The 4fπ level of NBe¹⁰⁺ at R = 1.2 bohr

An electron in ℝ³ has H = −½Δ − 7/r_A − 4/r_B in atomic units, with A and B fixed 1.2 apart. In ξ = (r_A+r_B)/1.2 and η = (r_B−r_A)/1.2, 4fπ has axial angular momentum m = 1, no node in ξ and 2 nodes in η. We enclose the 4fπ eigenvalue E.

Bounds are rounded outwards (lower ones down, upper ones up). Gaps and percentages come from the printed numbers, unless stated otherwise.

At R = 0 the level is the 4f state of charge 11, at −121/32. 2pπ, 3dπ and 4fπ never cross, so at large R they end at −49/8 (n = 2 on A), −49/18 (n = 3 on A) and −2 (n = 2 on B), 4fπ with parabolic numbers n₁ = 0, n₂ = 0.

With E = −(25/18)p², 2r_Ar_B(H−E) splits into
X = −∂(ξ²−1)∂ + 1/(ξ²−1) + p²(ξ²−1) − 13.2ξ on ξ > 1 and Y = −∂(1−η²)∂ + 1/(1−η²) + p²(1−η²) − 3.6η on |η| < 1.
Let α be X's lowest eigenvalue, and β Y's third. Both grow with p, and they cancel at the p of 4fπ. So any p and λ with α ≥ λ ≥ −β prove E ≥ −(25/18)p², and the reverse inequalities prove the reverse.

For a lower bound take p = 1.72 and λ = −13.67, and put ν = 13.2/2p = 165/43 and x = 3.44(ξ−1). Expand in Laguerre functions, f = √x e^(−x/2) Σ cₖLₖ⁽¹⁾(x), whose squared norms go as the binomials C(k+1,1). X is the diagonal 6.88(k+1) − ν(ν−1) − 13.2, plus D†D with D = x d/dx + x/2 − 122/43, minus 1.72/(x+6.88). D†D is a sum of squares that link neighbouring k. The last term is −1/4 plus more squares, since f²x/(x+6.88) is the minimum of (f−d)² + xd²/6.88 over a second series d with coefficients dₖ. Dropping the squares that reach k ≥ 3 can only lower X + 13.67. It leaves a diagonal tail ≥ 16.8 and this form, exact in the proof and rounded here:
−3.787c₀² + 6.186c₁² + 29.92c₂² + (2.337c₀ + 2c₁)² + 2(1.337c₁ + 3c₂)² + 0.25(c₀ − d₀)² + 0.5(c₁ − d₁)² + 0.75(c₂ − d₂)² + 0.07267(d₀ − d₁)² + 0.2180(d₁ − d₂)².
Gaussian elimination, here and below on the exact form, gives the pivots 0.323 (d₀), 1.73 (c₀), 0.772 (d₁), 1.49 (c₁), 0.900 (d₂), 5.39 (c₂). Each negative one counts an eigenvalue under λ, and with no negative pivot, α ≥ −13.67.

On series Σ (2l+1)uₗPₗ⁽¹⁾(η) of associated Legendre functions, Y − 13.67 has the form Σ C(l+1,2)[(2l+1)(l²+l−17.27)uₗ² + 3.6(l+2)(uₗ−uₗ₊₁)² + 2.9584(l+2)(l+3)(uₗ−uₗ₊₂)²/(2l+3)]. Dropping the squares that reach l ≥ 7 leaves a tail ≥ 38.73 and this symmetric 6×6 band matrix:
l | diagonal | to l+1 | to l+2 | pivot
1 | −27.91 | −10.8 | −7.100 | −27.9
2 | −89.69 | −43.2 | −25.36 | −85.5
3 | −3.872 | −108 | −59.17 | 17.1
4 | 708.0 | −216 | −113.0 | 176
5 | 2754 | −378 | – | 834
6 | 7242 | – | – | 6529
With 2 negative pivots, β ≥ 13.67 and E ≥ −(25/18)(1.72)² ≥ −4.109.

For an upper bound keep every square, but set the coefficients with k ≥ 3 or l ≥ 7 to zero, which can only raise α and β. At p = 1.71, λ = −13.7 and ν = 220/57, X + 13.7 gives
−3.947c₀² + 5.786c₁² + 29.20c₂² + (2.360c₀ + 2c₁)² + 2(1.360c₁ + 3c₂)² + 3(0.3596c₂)² + 0.25(c₀ − d₀)² + 0.5(c₁ − d₁)² + 0.75(c₂ − d₂)² + 0.07310(d₀ − d₁)² + 0.2193(d₁ − d₂)² + 0.4386d₂²,
which is about −5.0 at (d₀, c₀, d₁, c₁, d₂, c₂) = (6, 10, −2, −4, 0, 1), so α < −13.7. Y − 13.7 gives Σ C(l+1,2)[(2l+1)(l²+l−17.3)uₗ² + 3.6(l+2)(uₗ−uₗ₊₁)² + 2.9241(l+2)(l+3)(uₗ−uₗ₊₂)²/(2l+3)]:
l | diagonal | to l+1 | to l+2 | pivot
1 | −28.08 | −10.8 | −7.018 | −28.1
2 | −90.44 | −43.2 | −25.06 | −86.3
3 | −5.900 | −108 | −58.48 | 14.9
4 | 703.7 | −216 | −111.6 | 88.0
5 | 2937 | −378 | – | −1313
6 | 8132 | – | – | 8968
With 3 negative pivots, β < 13.7 and E < −4.061.

Keeping N Laguerre and L Legendre terms, and tuning p, gives these bounds on E. The spreads are the distances between the two bounds on α, and on β, at the true p.
N | L | α spread | β spread | lower | upper | gap/(−E) | time
0 | 0 | – | – | −8.20 | none | – | 6 ms
2 | 4 | 0.4 | 1 | −4.65 | −4.03 | 15% | 8 ms
3 | 6 | 0.001 | 0.004 | −4.0957 | −4.0939 | 0.044% | 7 ms
4 | 8 | 6×10⁻⁶ | 2×10⁻⁶ | −4.0941345 | −4.0941318 | 6.6×10⁻⁵% | 9 ms
5 | 10 | 2×10⁻⁷ | 2×10⁻¹⁰ | −4.094132722 | −4.094132667 | 1.3×10⁻⁶% | 8 ms
The first row, with no squares, solves 4p + 6.6/p − 43.56/p² = 5.05. With long cuts but one whole group of squares omitted, the bound is −5.55 without 3.6(1−η) (36% too low), −5.13 without D†D (25% too low), −4.74 without p²(1−η²) (16% too low) and −4.120 without the differences of the dₖ (0.63% too low).

Uncertified, the eigenfunctions of X and Y for 4fπ have ⟨ξ⟩ = 2.116, ⟨ξ²⟩ = 4.924, ⟨η⟩ = −0.060 and ⟨η²⟩ = 0.459. So ⟨1/r_A⟩ = (5/3)(2.116 − 0.060)/(4.924 − 0.459) = 0.767, ⟨1/r_B⟩ = (5/3)(2.116 + 0.060)/(4.924 − 0.459) = 0.812. Their unrounded values give ⟨−½Δ⟩ = 4.53 and, by the virial theorem, dE/dR = −0.36.

Changing the number of ξ nodes from 0, cuts that reach a gap of 0.01% before rounding give:
level | ξ, η nodes | p | N | L | E
4fπ | 0, 2 | 1.7 | 3 | 7 | [−4.0944, −4.0939]
5fπ | 1, 2 | 1.4 | 5 | 6 | [−2.5613, −2.5609]
6fπ | 2, 2 | 1.1 | 6 | 6 | [−1.7566, −1.7565]
7fπ | 3, 2 | 0.96 | 10 | 6 | [−1.2806, −1.2804]
8fπ | 4, 2 | 0.84 | 16 | 6 | [−0.97512, −0.97510]
Written as −121/(2(n−δ)²), their midpoints have the quantum defects δ ≈ 0.156, 0.140, 0.131, 0.126 and 0.123.